Delsarte–Yudin bounds for 54 axes on ℝP² with the logarithmic repulsion −ln r

N = 54 undirected axes in ℝ³ act as classical particles. Two at an angle θ have the distance r = sin θ. The energy E sums −ln r over all 1431 pairs, and E₀ is its minimum.

Bounds are rounded outwards (lower ones down, upper ones up). Gaps come from the printed bounds, and shares of the gap are rounded so that they add up.

With t = cos²θ, a pair has f(t) = −½ ln(1 − t). The zonal polynomials of ℝP² are P₁ = (3t − 1)/2, P₂ = (35t² − 30t + 3)/8, P₃ = (231t³ − 315t² + 105t − 5)/16, P₄ = (6435t⁴ − 12012t³ + 6930t² − 1260t + 35)/128, P₅ = (46189t⁵ − 109395t⁴ + 90090t³ − 30030t² + 3465t − 63)/256, P₆ = (676039t⁶ − 1939938t⁵ + 2078505t⁴ − 1021020t³ + 225225t² − 18018t + 231)/1024, … By the addition theorem, each structure factor S_k = 1 + (1/27) Σ_pairs P_k(t) is a sum of squares. For h = Σ c_k P_k,
E = 1458 c₀ − 27 h(1) + Σ_pairs (f − h) + 27 Σ_(k≥1) c_k S_k,
so E₀ ≥ 1458 c₀ − 27 h(1) if h ≤ f and c₁, c₂, … ≥ 0.

Where should h touch f? The uniform moments are ⟨t^j⟩ = 1/3, 1/5, 1/7, 1/9, 1/11, 1/13, 1/15, 1/17, 1/19, … If S₁ to S_m vanished, a particle's 53 partners would have Σ t^j = 54⟨t^j⟩ − 1 = 17, 49/5, 47/7, 5, 43/11, 41/13, 13/5, 37/17, 35/19, … up to j = m. Rule m, the Gauss or Radau quadrature for these sums, puts w partners at each root t of a polynomial. As f's derivatives are nonnegative, its Hermite interpolant there is an h ≤ f. Each has c_k ≥ 0, and proves E₀ ≥ 27 Σ w f. The last column is the rule's own 1 + Σ w P_(m+1)(t), which no real configuration can make negative. All entries are calculated from the unrounded t and w.
m | polynomial | t (w) | f(t) | lower bound | S_(m+1)
1 | 53t − 17 | 0.321 (53) | 0.1934 | 276 | −19
2 | t(85t − 49) | 0 (23.51), 0.576 (29.49) | 0, 0.4296 | 342.0 | −15
3 | 140t² − 115t + 11 | 0.111 (34.44), 0.711 (18.56) | 0.05856, 0.6205 | 365.3 | −13
4 | t(231t² − 245t + 50) | 0 (14.98), 0.276 (25.23), 0.785 (12.8) | 0, 0.1613, 0.7681 | 375.26 | −11
5 | 3003t³ − 3885t² + 1225t − 55 | 0.054 (24.53), 0.413 (18.98), 0.827 (9.49) | 0.02757, 0.2660, 0.8786 | 379.72 | −8.8
6 | t(1573t³ − 2387t² + 1015t − 105) | 0 (10.87), 0.153 (19.88), 0.512 (14.71), 0.852 (7.53) | 0, 0.08295, 0.3591, 0.9562 | 381.70 | −6.7
7 | 9295t⁴ − 16016t³ + 8470t² − 1400t + 35 | 0.030 (18.57), 0.249 (16.17), 0.578 (11.82), 0.865 (6.44) | 0.01534, 0.1431, 0.4319, 1.003 | 382.489 | −4.0
8 | t(12155t⁴ − 22880t³ + 14014t² − 3080t + 175) | 0 (8.02), 0.086 (15.38), 0.315 (13.39), 0.611 (10.19), 0.870 (6.01) | 0, 0.04490, 0.1894, 0.4720, 1.021 | 382.699 | 0.61
At m = 9, 46189t⁵ − 85085t⁴ + 50050t³ − 10010t² + 385t + 7 has a root outside (0, 1). Rule 8 has S₁₀ = 11, S₁₁ = −4.3, S₁₂ = −0.099, S₁₃ = 0.27, S₁₄ = 0.51.

For an explicit h of degree 5, round the nodes to 0.05, 0.05, 0.4, 0.4, 0.85, 0.85 (doubled where h is tangent). Calculated unrounded and shown to 5 decimals, f's divided differences are
order 0: 0.02565, 0.02565, 0.25541, 0.25541, 0.94856, 0.94856
order 1: 0.52632, 0.65647, 0.83333, 1.54033, 3.33333
order 2: 0.37188, 0.50531, 1.5711, 3.98446
order 3: 0.38122, 1.33223, 5.36302
order 4: 1.18877, 5.03849
order 5: 4.81215
h = 0.02565 + 0.52632(t − 0.05) + 0.37188(t − 0.05)² + 0.38122(t − 0.05)²(t − 0.4) + 1.18877(t − 0.05)²(t − 0.4)² + 4.81215(t − 0.05)²(t − 0.4)²(t − 0.85)
= −0.00128 + 0.55948t − 0.60898t² + 4.15958t³ − 7.2325t⁴ + 4.81215t⁵
= 0.2915 + 0.7661 P₁ + 0.34487 P₂ + 0.17647 P₃ + 0.08284 P₄ + 0.02667 P₅.
Here f − h = (t − 0.05)²(t − 0.4)²(t − 0.85)² f⁽⁶⁾(ξ)/720 ≥ 0, h(1) = 1.68845 and E₀ ≥ 379.4.

Rule 8 violates S₁₁ ≥ 0. Linear programs go further, with h ≤ f proved in interval arithmetic.
degree | k > 8 held at S_k ≈ 0 | nearest shells t (w) with w ≥ 0.01, uncertified | lower bound | next S_k ≤ −0.002 (k ≤ 26) | seconds
11 | 11 | 0.325 (12.76), 0.614 (10), 0.871 (5.98) | 382.710 | S₁₂ = −4.6 | 0.1
12 | 11, 12 | 0.355 (10.24), 0.62 (9.59), 0.871 (5.93) | 382.724 | S₁₃ = −4.5 | 0.1
13 | 11, 12, 13 | 0.431 (5.35), 0.629 (8.74), 0.872 (5.87) | 382.739 | S₁₄ = −3.9 | 0.1
14 | 11, 12, 13, 14 | 0.509 (4.69), 0.643 (7.14), 0.872 (5.81) | 382.751 | S₁₅ = −2.8 | 0.1
26 | 11, 12, 13, 14, 15, 16, 19, 22, 23, 24, 25 | 0.56 (5.98), 0.663 (4.84), 0.873 (5.76) | 382.759 | – | 0.3

The best of 1000 numerical descents has, numerically, the point group C2h, 31 kinds of site and the Delaunay coordinations 5 (×6), 6 (×48), with t from 4×10⁻⁶ to 0.895. Its verified energy gives 382.759 ≤ E₀ ≤ 382.885. Random positions average 439.11, so the correlation energy (the amount that the upper bound saves) is 56.23. Relative to the correlation energy, the gap is 190% at degree 1, 73% at 2, 31% at 3, 14% at 4, 5.6% at 5, 2.1% at 6, 0.70% at 7, 0.33% at 8, 0.31% at 11, 0.29% at 12, 0.26% at 13, 0.24% at 14 and 0.22% at 26.

Of the remaining gap of 0.126, Σ (f − h) supplies 49.5% (all shares are uncertified, and from unrounded values). Here the trial's pairs are assigned to the relaxed optimum's nearest shell in t, for the first 7 of 10:
r | partners, relaxed | partners, trial | share of gap
0.357 | 5.76 | 5.93 | 46.7%
0.580 | 4.84 | 4.04 | 2.6%
0.663 | 5.98 | 6.81 | 0.2%
0.798 | 3.00 | 3.7 | under 0.1%
0.821 | 6.17 | 4.04 | under 0.1%
0.884 | 5.47 | 7 | under 0.1%
0.941 | 4.10 | 4.63 | under 0.1%
The S_k supply 50.5%, with 18.6% from those that the next table leaves out. Forbidding P_k at degree 26 adds the last column to the relative gap. A 0 means zero within the solvers' tolerance.
k | c_k | relaxed S_k | trial S_k | share of gap | loss
1 | 0.787 | 0 | 5.3×10⁻⁶ | 0.1% | 578%
2 | 0.372 | 0 | 0.00022 | 1.8% | 157%
6 | 0.0289 | 0 | 0.0029 | 1.8% | 4.3%
7 | 0.0111 | 0 | 0.021 | 4.9% | 1.6%
8 | 0.00271 | 0 | 0.057 | 3.3% | 0.42%
9 | 0 | 2.6 | 3.8 | 0% | 0
10 | 0 | 5.7 | 3.1 | 0% | 0
11 | 0.000719 | 0 | 0.74 | 11.6% | 0.063%
12 | 0.00114 | 0 | 0.34 | 8.4% | 0.052%

No slack term can exceed the gap, so a ground state has every r ≥ 0.18 (by interval bounds on the last f − h; the trial's least is 0.324) and S₁ ≤ 0.126/(27c₁) ≤ 0.0060.